Ground-state bootstrap of coupled anharmonic modes

On the whole of ℝ³, with ħ = 1, H = ½(p_x² + p_y² + p_z²) + V and
  V = 0.5x⁴ − 0.5y² + 0.1y⁴ + 0.1z⁴ − 0.1x²z − 0.1xyz + 0.25y²z² − yz.
Bound the ground energy E₀ on both sides.

Bounds, including derived ones, are rounded outwards (lower ones down, upper ones up). Widths, growth factors and percentages come from the printed numbers.

The partial derivatives of V are
  V_x = 2x³ − 0.2xz − 0.1yz
  V_y = 0.4y³ + 0.5yz² − 0.1xz − y − z
  V_z = 0.5y²z + 0.4z³ − 0.1x² − 0.1xy − y
Stationarity, ⟨[H, O]⟩ = 0, gives
  O = xp_x: ⟨p_x²⟩ = 2⟨x⁴⟩ − 0.2⟨x²z⟩ − 0.1⟨xyz⟩
  O = yp_y: ⟨p_y²⟩ = 0.4⟨y⁴⟩ + 0.5⟨y²z²⟩ − 0.1⟨xyz⟩ − ⟨y²⟩ − ⟨yz⟩
  O = zp_z: ⟨p_z²⟩ = 0.5⟨y²z²⟩ + 0.4⟨z⁴⟩ − 0.1⟨x²z⟩ − 0.1⟨xyz⟩ − ⟨yz⟩
  O = p_x: 2⟨x³⟩ − 0.2⟨xz⟩ − 0.1⟨yz⟩ = 0
  O = p_y: 0.4⟨y³⟩ + 0.5⟨yz²⟩ − 0.1⟨xz⟩ − ⟨y⟩ − ⟨z⟩ = 0
So E₀ = ⟨ε⟩, with ε = 1.5x⁴ + 0.3y⁴ + 0.75y²z² + 0.3z⁴ − 0.25x²z − 0.25xyz − y² − 2yz.

Every state has ⟨O†O⟩ ≥ 0, and the ground state also has ⟨O†[H, O]⟩ ≥ 0, as O cannot lower its energy. For O = ∂_x + W, with a polynomial W, these are ⟨P⟩ ≥ 0 and ⟨N⟩ ≥ 0, where
  P = xV_x + W² − W_x, N = ½V_xx − 2WV_x + 0.5|∇W|², and likewise in the other variables.

From below:
  O = ∂_x + x + 0.1x² − 0.1yz: P₁ = 2.01x⁴ − 0.02x²yz + 0.01y²z² + 0.2x³ − 0.2x²z − 0.3xyz + x² − 0.2x − 1
  O = ∂_y + 0.1 + 0.5y − 0.6z − 0.2x²: P₂ = 0.04x⁴ + 0.4y⁴ + 0.5y²z² − 0.2x²y + 0.24x²z − 0.1xyz − 0.04x² − 0.75y² − 1.6yz + 0.36z² + 0.1y − 0.12z − 0.49
  O = ∂_z − 0.6y + 1.1z − 0.2x²: P₃ = 0.04x⁴ + 0.5y²z² + 0.4z⁴ + 0.24x²y − 0.54x²z − 0.1xyz + 0.36y² − 2.32yz + 1.21z² − 1.1
  ε − 0.5P₁ − 0.5P₂ − 0.5P₃ = 0.455x⁴ + 0.01x²yz + 0.1y⁴ + 0.245y²z² + 0.1z⁴ − 0.1x³ − 0.02x²y − 0.48x² − 0.805y² − 0.04yz − 0.785z² + 0.1x − 0.05y + 0.06z + 1.295
This equals −0.64 + vᵀGv, where the positive pivots of G's Gaussian elimination show that it is a sum of squares:
  v = (z², yz, y², x², z, y, x, 1), G = [0.1, 0, 0.095, 0, 0, 0.006, 0, −0.4; 0, 0.055, 0, 0.005, −0.006, 0.0061, 0, −0.02; 0.095, 0, 0.1, 0, −0.0061, 0, 0, −0.41; 0, 0.005, 0, 0.455, 0, −0.01, −0.05, −0.26; 0, −0.006, −0.0061, 0, 0.015, 0, 0, 0.03; 0.006, 0.0061, 0, −0.01, 0, 0.015, 0, −0.025; 0, 0, 0, −0.05, 0, 0, 0.04, 0.05; −0.4, −0.02, −0.41, −0.26, 0.03, −0.025, 0.05, 1.935], pivots ≈ 0.10, 0.055, 0.0098, 0.45, 0.011, 0.0096, 0.034, 0.029
Hence E₀ ≥ −0.64.

From above:
  O = ∂_x + 2.1x: N₄ = −8.4x⁴ + 0.84x²z + 0.42xyz + 3x² − 0.1z + 2.205
  O = ∂_y + 0.8y − 0.2z: N₅ = −0.64y⁴ + 0.16y³z − 0.8y²z² + 0.2yz³ + 0.16xyz − 0.04xz² + 2.2y² + 1.2yz − 0.15z² − 0.16
  O = ∂_z − 0.2y + 1.2z: N₆ = 0.2y³z − 1.2y²z² + 0.16yz³ − 0.96z⁴ − 0.04x²y + 0.24x²z − 0.04xy² + 0.24xyz − 0.15y² + 2.4yz + 0.6z² + 0.74
  −ε − 0.24N₄ − 0.56N₅ − 0.43N₆ − 0.02V_x − 0.01V_y + 0.02V_z = 0.516x⁴ + 0.0584y⁴ − 0.1756y³z + 0.214y²z² − 0.1808yz³ + 0.1128z⁴ − 0.04x³ + 0.0172x²y − 0.0548x²z + 0.0172xy² − 0.0436xyz + 0.0224xz² − 0.004y³ + 0.01y²z − 0.005yz² + 0.008z³ − 0.722x² − 0.002xy + 0.005xz − 0.1675y² + 0.298yz − 0.174z² − 0.01y + 0.034z − 0.7578
This equals −1.2 + vᵀGv:
  v = (z², yz, y², x², z, y, x, 1), G = [0.1128, −0.0904, 0.0273, 0, 0.004, 0.00135, 0.0112, −0.092; −0.0904, 0.1594, −0.0878, 0, −0.00385, 0.00303, −0.0218, 0.153; 0.0273, −0.0878, 0.0584, 0, 0.00197, −0.002, 0.0086, −0.0856; 0, 0, 0, 0.516, −0.0274, 0.0086, −0.02, −0.372; 0.004, −0.00385, 0.00197, −0.0274, 0.01, −0.004, 0.0025, 0.017; 0.00135, 0.00303, −0.002, 0.0086, −0.004, 0.0037, −0.001, −0.005; 0.0112, −0.0218, 0.0086, −0.02, 0.0025, −0.001, 0.022, 0; −0.092, 0.153, −0.0856, −0.372, 0.017, −0.005, 0, 0.4422], pivots ≈ 0.11, 0.087, 0.0018, 0.52, 0.0083, 0.0013, 0.0051, 0.018
Hence E₀ ≤ 1.2.

Give weight 1 to x, y and z and weight 2 to each momentum. Both conditions, for all O up to a total weight, and stationarity, for products of two such O, form a semidefinite program in the moments. Its least and greatest ⟨H⟩ bound E₀, and its duals are checked exactly. The width between the bounds is relative to the zero-point energy, E₀ − min V ≈ 2.04.

constraints | free moments | lower | upper | width | seconds
⟨V⟩ with position moments only | 34 | −1.5670 | none | — | 0.02
weight 2, without ⟨O†[H, O]⟩ ≥ 0 | 28 | −0.39 | none | — | 0.02
weight 2 (13 operators) | 46 | −0.39 | 1.13 | 0.75 | 0.05
weight 3 (32 operators) | 134 | 0.392 | 0.76 | 0.18 | 1
weight 4 (71 operators) | 263 | 0.4661 | 0.558 | 0.045 | 21

Trial states give E₀ ≤ 0.522 (Hartree product) and E₀ ≤ 0.4689 (24 oscillator states a variable).

With constraints left out at weight 3, each bound's distance from the opposite end of the best interval, [0.4661, 0.4689], grows by the factor in brackets:

restriction | lower | upper
momenta appear in no product | 0.28 (×2.5) | 1.09 (×2.1)
no O above weight 2 mixes three variables | 0.392 (×1.0) | 0.76 (×1.0)
⟨O†O⟩ only without momenta | −1.07 (×20) | 1.04 (×2.0)
⟨O†O⟩ only to weight 2 | −0.39 (×11) | 1.05 (×2.0)
no O of weight 3 acts on y | −0.02 (×6.4) | 0.83 (×1.2)

The same constraints bound other means. The further columns are uncertified.

mean of | certified at weight 3 | a loose optimum at weight 2, without ⟨O†[H, O]⟩ ≥ 0 | Hartree product state
x | [0.006, 0.084] | 0.046 | 0.058
y | [−1.3, 1.3] | −0.0020 | 1.30
z | [−0.8, 0.8] | 0.019 | 0.79
x² | [0.341, 0.385] | 0.50 | 0.38
y² | [1.0, 2.3] | 2.68 | 2.09
z² | [0.62, 1.03] | 1.13 | 0.97
xy | [−0.10, 0.12] | 0.015 | 0.075
yz | [0.39, 1.15] | 1.35 | 1.03
xz | [−0.07, 0.08] | 0.011 | 0.046

The variance of x is at least 0.333, so the dipole sum rule makes its polarizability at least 4 × 0.333² ≥ 0.443. A Gaussian with variances 0.35, 0.35 and 0.34, centred at (0.05, 1.3, 0.8), gives E₀ ≤ 0.5582, above the best upper bound by 4.4% of the zero-point energy. The harmonic approximation min V + ½Σω, with min V ≈ −1.567 and ω ≈ 1.15, 1.46, 1.84, gives 0.658, which is provably too high.